Delsarte–Yudin and Cohn–Woo three-point bounds for 40 particles on the sphere S¹¹ with the long-range repulsion −r

N = 40 classical particles lie on the unit sphere in ℝ¹², and r is the chord between two. The energy E sums −r over all 780 pairs, and E₀ is its minimum.

Bounds are rounded outwards (lower ones down, upper ones up). The percentages that pairs and triples leave or close come from the printed bounds, and shares of the slack are rounded so that they add up.

With t = x·y = 1 − r²/2, a pair has f(t) = −(2 − 2t)^(1/2). The zonal polynomials of S¹¹ are P₁ = t, P₂ = (12t² − 1)/11, P₃ = (14t³ − 3t)/11, P₄ = (224t⁴ − 84t² + 3)/143, … By the addition theorem, each structure factor S_k = 1 + (1/20) Σ_pairs P_k(t) is a sum of squares. For h = Σ c_k P_k,
E = 800 c₀ − 20 h(1) + Σ_pairs (f − h) + 20 Σ_(k≥1) c_k S_k,
so E₀ ≥ 800 c₀ − 20 h(1) if h ≤ f and c₁, c₂, … ≥ 0.

Where should h touch f? The uniform moments are ⟨t^j⟩ = 0, 1/12, 0, 1/56, … If S₁ to S_m vanished, a particle's 39 partners would have Σ t^j = 40⟨t^j⟩ − 1 = −1, 7/3, −1, −2/7, … up to j = m. Rule m, the Gauss or Radau quadrature for these sums, puts w partners at each root t of a polynomial. As f's derivatives are nonnegative, its Hermite interpolant there is an h ≤ f. Each has c_k ≥ 0, and proves E₀ ≥ 20 Σ w f. The last column is the rule's own 1 + Σ w P_(m+1)(t), which no real configuration can make negative. All entries are calculated from the unrounded t and w.
m | polynomial | t (w) | f(t) | lower bound | S_(m+1)
1 | 39t + 1 | −1/39 (39) | −1.432 | −1117.14 | −2.5
2 | (t + 1)(57t − 2) | −1 (2.29), 0.035 (36.71) | −2.000, −1.389 | −1111.52 | −1.6
3 | 81t² + 33t − 4 | −0.505 (7.98), 0.098 (31.02) | −1.735, −1.343 | −1110.318 | 1.3
At m = 4, the rule has a root outside (−1, 1). Rule 3 has S₅ = 1.5, S₆ = 0.81, S₇ = 0.84, S₈ = 1.1, S₉ = 1.0, and nothing negative up to k = 16, so by duality those degrees add nothing.

For an explicit h of degree 3, round the nodes to −0.5, −0.5, 0.1, 0.1 (doubled where h is tangent). Calculated unrounded and shown to 6 decimals, f's divided differences are
order 0: −1.732051, −1.732051, −1.341641, −1.341641
order 1: 0.57735, 0.650683, 0.745356
order 2: 0.122222, 0.157788
order 3: 0.059276
h = −1.732051 + 0.57735(t + 0.5) + 0.122222(t + 0.5)² + 0.059276(t + 0.5)²(t − 0.1)
= −1.414302 + 0.708464t + 0.175571t² + 0.059276t³
= −1.399671 + 0.721166 P₁ + 0.16094 P₂ + 0.046574 P₃.
Here f − h = (t + 0.5)²(t − 0.1)² f⁽⁴⁾(ξ)/24 ≥ 0, h(1) = −0.470991 and E₀ ≥ −1110.32.

Could real particles follow rule 3? Call its shells A, B. The polynomials ℓ_a = Σ ℓ_ak P_k that are 1 on shell a and 0 on the others are 0.1621 − 1.6586 P₁, 0.8379 + 1.6586 P₁. Sums of their products would be uniform averages, so a pair in shell c, at t, would carry 40 Σ ℓ_ak ℓ_bk P_k(t)/n_k − ℓ_a(1)δ_bc − ℓ_b(1)δ_ac triangles with the other sides a and b, where n_k = 1, 12 counts harmonics. The table uses the unrounded t and ℓ.
ab on c | Gram determinant | count
AA on A | −0.023 | −0.588
AB on A | 0.53 | 7.57
BB on A | 0.716 | 23.448
AA on B | 0.53 | 1.948
AB on B | 0.716 | 6.034
BB on B | 0.973 | 23.984
The count is negative for AA on A. About one particle, each of its B partners would see others at azimuthal cosines −0.52 (×6.034), 0.089 (×23.984), so (from the unrounded values) their structure factors on S¹⁰ would start 0, 0, 0.22, 1.29, 1.43, 0.8.

For three distinct particles x, y, z let u = x·y, v = x·z, p = y·z − uv and q = (1 − u²)(1 − v²). The zonal polynomials of the azimuths about x become Q₀ = 1, Q₁ = p, Q₂ = (11p² − q)/10, Q₃ = (13p³ − 3pq)/10, Q₄ = (65p⁴ − 26p²q + q²)/40, Q₅ = (17p⁵ − 10p³q + pq²)/8, … Averaged over triples, M_k[i, j] = 38⟨u^i v^j Q_k⟩ + ⟨u^(i+j) (1 − u²)^k⟩ is positive semidefinite, by the same addition theorem, and the Gram determinant requires q ≥ p². A semidefinite program adds this up to total degree D, and interval arithmetic verifies its bound.
D | moments | nearest shells t (w) with w > 0.06, uncertified | lower bound | seconds
6 | 22 | −0.5 (7.8), −0.03 (2.8), 0.11 (28.4) | −1110.3042 | 0.09
8 | 40 | −0.58 (5.2), −0.19 (5.2), 0.09 (26.2), 0.26 (2.3) | −1110.2433 | 0.1
10 | 66 | −0.57 (5.8), −0.0005 (20.2), 0.18 (12.9) | −1110.2408 | 0.9
12 | 101 | −0.57 (5.9), 0 (20.3), 0.18 (12.8) | −1110.2407 | 1.2
14 | 146 | −0.57 (5.9), 0 (20.3), 0.18 (12.8) | no gain | 4.0

The best of 1000 numerical descents has, numerically, the same distances around every particle. Its pairs lie at t = −0.660 (×40), −0.505 (×80), 0 (×400), 0.165 (×160), 0.175 (×80), 0.319 (×20), where f = −1.822, −1.735, −1.414, −1.292, −1.284, −1.167 (at the unrounded t). Its verified energy gives −1110.2407 ≤ E₀ ≤ −1110.2149. Random positions average −1090.65, so the correlation energy (the amount that the upper bound saves) is 19.56. Pairs alone leave 0.53% of the correlation energy. Triples close 13.4% of that at D = 6, 72.5% at D = 8, 74.9% at D = 10, 75.0% at D = 12 and 75.0% at D = 14, leaving 0.13%.

At D = 8 the gain over pairs (uncertified) falls to 62% without M₀, 18% without M₁ and 44% without M₂. It stays above 95% without any one of q ≥ p², M₃ and M₄. At D = 12, S₁ to S₅ are 0, 0, 0, 1.4, 1.3 in the relaxed optimum (where 0 means under 10⁻⁴) and 0, 0.00078, 0, 1.5, 1.3 in the trial. On the trial, the certificate's slack comes from penalized triangles (43%), pairs off the contacts (25%), M₃ (24%), M₂ (7%) and smaller terms (1%). No pair's slack can exceed the gap, so interval bounds on it show that a ground state has every r ≥ 0.22.